Exactly solvable pieces for the mixed-spin (2, 3/2) Heisenberg model on the triakis triangular lattice, J = (1, 1)

Spins 2 (A sites) and 3/2 (B sites) sit on the infinite triakis triangular lattice (the dual of the tiling 3.12²). Its 2D cell has three sites (A, B1, B2), and A(1,0) is A shifted by (1,0) cells. Each cell's nine bonds form two symmetry classes:
class 1, J₁ = 1: A–A(1,0), A–A(0,1), A–A(1,−1) (making a connected net)
class 2, J₂ = 1: A–B1, A–B1(1,0), A–B1(0,1), A–B2, A–B2(−1,0), A–B2(0,−1) (making a connected net)
H = Σ J Sᵢ·Sⱼ counts each bond once, with ħ = 1. Bound the ground-state energy per site, e.

Decimal bounds are rounded outwards (lower ones down, upper ones up). Gaps and percentages come from the printed numbers.

Let cₖ be the mean of ⟨S·S⟩ over class k. The classes have 1 and 2 bonds per site, so e = c₁ + 2c₂. An operator inequality on a small piece, averaged over its symmetry copies, constrains c₁ and c₂ in any state. Minimizing e under such constraints gives a lower bound. A piece's sites are numbered as listed, and a sum of spins shares its letter with its quantum number.

Single bonds allow −6 ≤ c₁ ≤ 4 for spins 2 and 2 and −9/2 ≤ c₂ ≤ 3 for spins 3/2 and 2, so e ≥ −15, with the optimum c = (−6, −9/2).

Stars.
(a) On the six-arm star {A, B1, B2, B1(1,0), B1(0,1), B2(−1,0), B2(0,−1)}, K = S₂+…+S₇ and T = S₁+K give S₁·K = (1/2)T(T+1) − (1/2)K(K+1) − 3, with minimum −20 at (K, T) = (9, 7) (next −18 at (8, 6), then −16 at (7, 5)). Its six bonds of class 2 give 6c₂ ≥ −20, which the last optimum's −27 violates.
(b) On the twelve-arm star {A, B1, B2, B1(1,0), B1(0,1), B2(−1,0), B2(0,−1), A(1,0), A(−1,0), A(0,1), A(0,−1), A(1,−1), A(−1,1)}, K = S₂+…+S₁₃ and T = S₁+K give S₁·K = (1/2)T(T+1) − (1/2)K(K+1) − 3, with minimum −44 at (K, T) = (21, 19) (next −42 at (20, 18), then −40 at (19, 17)). Its six class-1 and six class-2 bonds give 6c₁ + 6c₂ ≥ −44, which the last optimum's −63 violates.
By (a) and (b), e = (1/6)(6c₂) + (1/6)(6c₁ + 6c₂) ≥ −10/3 − 22/3 = −32/3, now at c = (−4, −10/3).

Simplices.
(c) On the tetrahedron {B1, A, A(−1,0), A(0,−1)}, T = S₁+S₂+S₃+S₄ gives S₁·S₂ + S₁·S₃ + S₁·S₄ + S₂·S₃ + S₂·S₄ + S₃·S₄ = (1/2)T(T+1) − 87/8, with minimum −21/2 at T = 1/2 (next −9 at 3/2, then −13/2 at 5/2). Its bonds 2–3, 2–4, 3–4 (class 1) and 1–2, 1–3, 1–4 (class 2) give 3c₁ + 3c₂ ≥ −21/2, which the last optimum's −22 violates.
By (a) and (c), e = (1/6)(6c₂) + (1/3)(3c₁ + 3c₂) ≥ −10/3 − 7/2 = −41/6, now at c = (−1/6, −10/3).

Complete multipartite pieces.
(d) On the square {B2, B1(1,0), A, A(1,0)} (opposite corners first), K = S₁+S₂, L = S₃+S₄ and T = K+L give K·L = (1/2)T(T+1) − (1/2)L(L+1) − (1/2)K(K+1), with minimum −15 at (K, L, T) = (3, 4, 1) (next −13 at (3, 4, 2)). Its four bonds of class 2 give 4c₂ ≥ −15, which the last optimum's −40/3 satisfies.
They gain nothing, as c = (−1/6, −10/3) still satisfies all 6 inequalities kept for these pieces. The others aren't listed here.

Pieces with weighted inner bonds.
(e) On the tetrahedron {B1, A, A(−1,0), A(0,−1)}, K = S₂+S₃+S₄ and T = S₁+K give 2S₁·K + S₂·S₃ + S₂·S₄ + S₃·S₄ = T(T+1) − (1/2)K(K+1) − 51/4, with minimum −15 at (K, T) = (2, 1/2) and (3, 3/2) (next −14 at (4, 5/2), then −13 at (1, 1/2)). Its bonds 2–3, 2–4, 3–4 (class 1) and 1–2, 1–3, 1–4 (class 2), counted with their weights, give 3c₁ + 6c₂ ≥ −15, which the last optimum's −41/2 violates.
By (e), e = (1/3)(3c₁ + 6c₂) ≥ −5, now at c = (−1, −2).

Trial states give upper bounds.
Point the spins in a plane, with A at 0°, B1 at 105°, B2 at 255°, and turn them by 75° and 150° per cell along the two axes. Then c₁ = (8/3)cos 75° + (4/3)cos 150° and c₂ = 2cos 105° + cos 180°, so e ≤ −3.4997.
Put B1 and B2 down and A up, reversing with each step along the second axis. Then 2 of 3 and 4 of 6 bonds are antiparallel, so c = (−4/3, −1) and e ≤ −10/3 < −3.3333.
On each antiparallel bond, with i up and j down, now apply exp(−2iθ SˣᵢSʸⱼ), and write s = sin θ, u = cos θ. These gates commute, and a partner of spin S shortens a site's mean spin by u^(2S). Summing 2S over a site's partners gives m = 28 (A) and 8 (B1, B2). With g = uᵐ⁻¹, a gated bond's ⟨S·S⟩ is multiplied by gᵢgⱼ + s(gᵢ + gⱼ), and any other's by u^(2S) for each partner that its ends don't share:
  c₁ = (4/3)u²⁸ − (8/3)u⁵⁴ − (16/3)su²⁷
  c₂ = u²⁰ − 2u³⁴ − 2su⁷ − 2su²⁷
At s = 0.06, c ≈ (−1.45635, −1.14928) and e ≤ −3.7549.
Or isolate the two-arm star {A, B1, B2}, repeated in every cell. Rotation-averaged ground states make all other bonds vanish. On {A, B1, B2}, K = S₂+S₃ and T = S₁+K give S₁·K = (1/2)T(T+1) − (1/2)K(K+1) − 3, with minimum −8 at (K, T) = (3, 1). So e ≤ (−8)/3 = −8/3 < −2.6666.

Each row keeps the pieces above it, except in the last column. Gaps run from the exact fractions above to the −3.7549 of the gated state, relative to its magnitude.
pieces added | inequalities kept for these pieces (the strongest for each left side) | e ≥ | gap | e ≥ from these and single bonds
single bonds | 4 | −15.0000 | 299% | −15.0000
stars | 7 | −10.6667 | 184% | −10.6667
simplices | 3 | −6.8334 | 82% | −7.5000
complete multipartite pieces | 6 | −6.8334 | 82% | −9.5000
pieces with weighted inner bonds | 197 | −5.0000 | 33% | −5.0000
The last column also rests on:
  c₁ + 2c₂ ≥ −15/2, from equal weights on the triangle {B1, A, A(0,−1)}
  3c₁ + 2c₂ ≥ −27/2, from equal weights on the braced square {A, A(−1,0), B1, A(−1,1)}
  for simplices, e = (c₁ + 2c₂) ≥ −15/2
  for complete multipartite pieces, e = (1/3)(4c₂) + (1/3)(3c₁ + 2c₂) ≥ −5 − 9/2 = −19/2
Of the inequalities kept in all rows together, 206 aren't printed above, as no bound in the table needs them.

So −5.0000 ≤ e ≤ −3.7549. With e ≤ −3.7549, single bonds and the lettered inequalities force −3.246 ≤ c₁ ≤ 2.912; −3.334 ≤ c₂ ≤ −0.254.

Varying J₂ alone also uses:
  3c₁ + 12c₂ ≥ −30, from weights 4 (1–2, 1–3, 1–4) and 1 (2–3, 2–4, 3–4) on the tetrahedron {B1, A, A(−1,0), A(0,−1)}
  9c₁ + 24c₂ ≥ −57, from weights 8 (1–2, 1–3, 1–4) and 3 (2–3, 2–4, 3–4) on the tetrahedron {B1, A, A(−1,0), A(0,−1)}
  9c₁ + 30c₂ ≥ −72, from weights 10 (1–2, 1–3, 1–4) and 3 (2–3, 2–4, 3–4) on the tetrahedron {B1, A, A(−1,0), A(0,−1)}
  30c₁ + 28c₂ ≥ −96, from weights 10 (1–2), 5 (1–3, 1–4, 1–5, 1–6, 2–3, 2–4, 2–5, 2–6) and 4 (3–4, 5–6) on the 6-site piece {A, A(1,0), B2, A(0,1), B1(1,0), A(1,−1)}
  24c₁ ≥ −60, from weights 3 (1–2, 1–3, 1–4, 1–5, 1–6, 1–7) and 2 (2–3, 4–5, 6–7) on the three-triangle windmill {A, A(1,0), A(0,1), A(−1,0), A(−1,1), A(0,−1), A(1,−1)}
The bound is then a broken line:
J₂ | optimal c | e ≥
0 to 7/15 | (−5/2, −3/4) | −5/2 − (3/2)J₂
7/15 to 1 | (−13/8, −27/16) | −13/8 − (27/8)J₂
1 to 4/3 | (−1, −2) | −1 − 4J₂
4/3 to 5/3 | (1/3, −5/2) | 1/3 − 5J₂
5/3 to 2 | (2, −3) | 2 − 6J₂